Closed-walk bounds for the Γ-matrix Kitaev model on a modulated square lattice, K = (3, 1, 3, 2)

Spins 3/2, each with five anticommuting Hermitian matrices Γ that square to 1, sit on an infinite square lattice with a periodic pattern of couplings. Its 2D cell has four sites (A1, A2, B1, B2), and B2(−1,0) is B2 shifted by (−1,0) cells. Each cell's eight bonds form four classes of equivalent bonds:
class 1, K₁ = 3: A1–A2 (making dimers)
class 2, K₂ = 1: B1–B2, B1–B2(−1,0) (making chains)
class 3, K₃ = 3: A1–A2(−1,0) (making dimers)
class 4, K₄ = 2: A1–B1, A1–B2(−1,−1), A2–B1(0,−1), A2–B2 (making chains)
At these couplings classes 1 and 3 are also equivalent to each other, but only symmetries that keep each class are used.
A site uses a different Γ for each of its bonds in H = Σ K ΓᵢΓⱼ. Bound the ground-state energy per site, e, without assuming a flux sector.

Bounds are rounded outwards (lower ones down, upper ones up), and any percentage after “over” down. Gaps come from the printed bounds.

Kitaev's mapping turns H into free Majorana fermions with conserved bond signs uᵢⱼ = −uⱼᵢ = ±1. For the best signs, e = −⟨|ε|⟩/2, averaged over the eigenvalues ε of Mᵢⱼ = iKuᵢⱼ. Row sums show |ε| ≤ 10. The moments μₙ = ⟨εⁿ⟩ count closed walks, and odd loops cancel against their reverses. Let w₁, w₂, w₃, w₄, w₅, w₆ be the mean product of iu around these loops, from −1 (π flux) to 1:
w₁: A1–B1–B2(−1,0)–A2(−1,0), two squares a cell
w₂: A1–A2–B2–B1, two squares a cell
w₃: A1–A2–B2–A1(1,1)–A2(0,1)–B1, two hexagons a cell
w₄: A1–A2–B2–B1–B2(−1,0)–A2(−1,0), four hexagons a cell
w₅: A1–B1–B2(−1,0)–A2(−1,0)–B1(−1,−1)–B2(−1,−1), one hexagon a cell
w₆: A1–B1–B2–A2–B1(0,−1)–B2(−1,−1), one hexagon a cell
With ΣK² = 26 at A1 and 10 at B1,
  μ₂ = 18
  μ₄ = 662 + 48w₁ + 48w₂
  μ₆ = 28932 + 3888w₁ + 3888w₂ + 864w₃ + 432w₄ + 48w₅ + 48w₆
  μ₈ = 1359270 + 261600w₁ + 261600w₂ + 104832w₃ + 48384w₄ + 5312w₅ + 5312w₆ + 39872v
where −1 ≤ v ≤ 1 averages the 36 further loops a cell that 8 steps can trace.

Cauchy–Schwarz gives e ≥ −√μ₂/2 ≥ −2.1214. An even polynomial that touches t = |ε| from above at 3 and 7 uses more:
  53361 + 9223t² − 137t⁴ + t⁶ − 42000t = (t − 3)²(t − 7)²(121 + 20t + t²) ≥ 0.
Averaging gives 42000⟨|ε|⟩ ≤ 157613 − 2688w₁ − 2688w₂ + 864w₃ + 432w₄ + 48w₅ + 48w₆, which is at most 164381, at w₁ = −1, w₂ = −1, w₃ = 1, w₄ = 1, w₅ = 1 and w₆ = 1. So e ≥ −23483/12000 > −1.9570.

For a trial sector, take u = 1 along each bond as listed, but −1 on A1–A2 and B1–B2(−1,0), repeated in every cell. Then w₁ = −1, w₂ = −1, w₃ = 1, w₄ = 1, w₅ = 1 and w₆ = 1, and this sector has μ₄ = 566 and μ₆ = 22548. Hölder's inequality gives e ≤ −√(μ₂³/μ₄)/2 ≤ −1.6049, and polynomials under |ε| of degree 8 and 60 give −1.8188 and −1.9155. An uncertified band sum is −1.9162.

Any even polynomial above |ε| on [0, 10] bounds e from below once every loop is given its worst flux. A linear program picks one of each degree, and Sturm's theorem checks it. The last two columns describe the uncertified optimum, and like the gap they use the loop relations.
degree | loop types | e ≥ | with loop relations | relative gap to −1.9155 | touches at t | w₁, w₂, w₃, w₄
2 | 0 | −2.1214 | −2.1214 | 11% | 4.2 | –
4 | 2 | −2.0460 | −2.0460 | 6.8% | 3.9, 10.0 | −1, −1
6 | 6 | −1.9539 | −1.9539 | 2.0% | 2.9, 6.5 | −1, −1, 1, 1
8 | 19 | −1.9528 | −1.9467 | 1.6% | 2.8, 6.4, 10.0 | −1, −1, 1, 1
10 | 71 | −1.9524 | −1.9314 | 0.83% | 2.3, 5.0, 7.1 | −1, −1, 1, 1
The 2446 loop relations at degree 10 are among the linear inequalities that follow when two loops' signs fix that of a third.

The best lower bound is the table's entry for degree 10 with loop relations, from a separate polynomial that isn't printed. So −1.9314 ≤ e ≤ −1.9155. At degree 10 with the loop relations, w₁ ≥ −0.73 would force e ≥ −1.9152, so over 86% of those squares have π flux; and w₂ ≥ −0.73 would force e ≥ −1.9152, so over 86% of those squares have π flux; and w₃ ≤ 0.7 would force e ≥ −1.9150, so over 85% of those hexagons have zero flux. Only w₁, w₂ and w₃ were tested in this way.